Handy–Bessis bounds for a superconducting island with Josephson energy −15 cos φ − 1.2 sin 3φ

A superconducting island has H = 4n² + V in units of its charging energy e²/2C, with V = −15 cos φ − 1.2 sin 3φ. The phase φ has period 2π, and n = −i d/dφ counts Cooper pairs, with no cut-off. V has a local minimum of −15.4 at φ ≈ 0.200; a local maximum of 15.4 at φ ≈ −2.94. Bound the lowest level, E₀.

Bounds, including derived ones, are rounded outwards (lower ones down, upper ones up). Widths come from the printed numbers.

The lowest state has no node, so cₜ = ∫ψ cos tφ dφ and sₜ = ∫ψ sin tφ dφ are the moments of a positive measure. For a test function h, (H − E)h = R with
  R = −4h″ + (−15 cos φ − 1.2 sin 3φ − E)h.
At E = E₀, ∫Rψ dφ = 0. Taking h = cos tφ and sin tφ gives
  −7.5cₜ₊₁ + [4t² − E]cₜ − 7.5cₜ₋₁ − 0.6sₜ₊₃ + 0.6sₜ₋₃ = 0
  0.6cₜ₊₃ − 0.6cₜ₋₃ − 7.5sₜ₊₁ + [4t² − E]sₜ − 7.5sₜ₋₁ = 0
With c₀ = 1, in terms of E, c₁, s₁, c₂, s₂ and c₃,
  s₃ = (−5E − 75c₁)/6
  c₄ = (−40s₁ + 10Es₁ + 6c₂ + 75s₂)/6
  s₄ = (−75 + 40c₁ − 10Ec₁ − 75c₂ − 6s₂)/6
  c₅ = (−125E − 1863c₁ + 150s₁ − 320s₂ + 20Es₂)/12
  s₅ = (−75c₁ − 6s₁ + 160c₂ − 10Ec₂ − 75c₃)/6

Their Toeplitz matrix must be positive. Where that fails, some h has R > 0, which the integral above forbids at E₀. At E = −10.5,
  h = 43 + 30 cos φ + 6 sin φ + 16 cos 2φ + cos 3φ + 3 sin 3φ
  h″ = −30 cos φ − 6 sin φ − 64 cos 2φ − 9 cos 3φ − 27 sin 3φ
  R = 224.7 − 330 cos φ + 77.4 sin φ + 187.9 cos 2φ − 85.5 sin 2φ − 73.5 cos 3φ + 87.9 sin 3φ − 3.9 cos 4φ − 40.5 sin 4φ − 9.6 sin 5φ + 1.8 cos 6φ − 0.6 sin 6φ
R is positive, with minimum 4.1 at φ ≈ 0.121. As h > 0 too, the local energy E + R/h exceeds E, and E₀ > −10.5 (Barta).
At E = −9,
  h = −11 − 20 cos φ − 6 cos 2φ − cos 3φ − sin 3φ
  h″ = 20 cos φ + 24 cos 2φ + 9 cos 3φ + 9 sin 3φ
  R = 51.6 − 50 cos φ + 3.6 sin φ + 7.5 cos 2φ + 19.5 sin 2φ − 31.8 sin 3φ + 7.5 cos 4φ + 19.5 sin 4φ + 3.6 sin 5φ − 0.6 cos 6φ + 0.6 sin 6φ
R is positive, with minimum 2.1 at φ ≈ −0.411. Here h changes sign at φ ≈ −2.00 and 1.91. Kept only where h < 0, so that hR < 0, the test function is a trial state of energy below E, so E₀ < −9.
The table has the best bounds found as more moments are used, each with an exactly checked h. Diagonalization guides the search for E. The interval's width is relative to the first excitation energy, E₁ − E₀ ≈ 9.87.

moments up to | matrix size | E₀ | width | seconds
harmonic 4 | 5 | [−13.6, 0.1] | 1.4 | 0.03
harmonic 6 | 7 | [−10.28, −9.3] | 0.099 | 0.04
harmonic 8 | 9 | [−9.838, −9.793] | 0.0046 | 0.06
harmonic 10 | 11 | [−9.8167, −9.8152] | 1.5×10⁻⁴ | 0.09
harmonic 12 | 13 | [−9.815935, −9.815909] | 2.6×10⁻⁶ | 0.1
harmonic 14 | 15 | [−9.81592193, −9.81592154] | 4.0×10⁻⁸ | 0.2

E₀ is concave in the coefficient of cos φ in V, with slope ⟨cos φ⟩. The same method gives E₀ ≥ −10.6356702 at −16 and E₀ ≥ −9.0023912 at −14. The chords to E₀ ≤ −9.81592154 at −15 put ⟨cos φ⟩ in [0.8135, 0.8198], and diagonalization gives 0.8167.

Let E* be the lowest level for V = −7.5 cos φ − 1.2 sin 3φ. With test functions h,
  R = −4h″ + (−7.5 cos φ − 1.2 sin 3φ − E)h
  −3.75cₜ₊₁ + [4t² − E]cₜ − 3.75cₜ₋₁ − 0.6sₜ₊₃ + 0.6sₜ₋₃ = 0
  0.6cₜ₊₃ − 0.6cₜ₋₃ − 3.75sₜ₊₁ + [4t² − E]sₜ − 3.75sₜ₋₁ = 0
  s₃ = (−10E − 75c₁)/12
  c₄ = (−80s₁ + 20Es₁ + 12c₂ + 75s₂)/12
  s₄ = (−75 + 80c₁ − 20Ec₁ − 75c₂ − 12s₂)/12
At E = −4.5,
  h = 510 + 440 cos φ + 40 sin φ + 100 cos 2φ + 20 sin 2φ + cos 3φ + 20 sin 3φ
  h″ = −440 cos φ − 40 sin φ − 400 cos 2φ − 80 sin 2φ − 9 cos 3φ − 180 sin 3φ
  R = 633 − 472 cos φ + 205 sin φ + 372.25 cos 2φ − 79 sin 2φ − 334.5 cos 3φ + 123 sin 3φ + 20.25 cos 4φ − 339 sin 4φ + 12 cos 5φ − 60 sin 5φ + 12 cos 6φ − 0.6 sin 6φ
R is positive, with minimum 22 at φ ≈ 0.288. Also h > 0, so E* > −4.5.
At E = −3.3,
  h = −400 − 500 cos φ + 20 sin φ − 100 cos 2φ − 10 sin 2φ − cos 3φ − 20 sin 3φ
  h″ = 500 cos φ − 20 sin φ + 400 cos 2φ + 40 sin 2φ + 9 cos 3φ + 180 sin 3φ
  R = 567 − 269 cos φ + 243.5 sin φ − 63.25 cos 2φ + 107 sin 2φ + 335.7 cos 3φ − 268.5 sin 3φ + 15.75 cos 4φ + 375 sin 4φ − 6 cos 5φ + 60 sin 5φ − 12 cos 6φ + 0.6 sin 6φ
R is positive, with minimum 9.6 at φ ≈ −0.552. Here h changes sign at φ ≈ −2.85 and 3.10, so E* < −3.3.
Moments up to harmonic 14 put E* in [−3.93698618, −3.93698592], and E* − E₀ in [5.87893536, 5.87893601].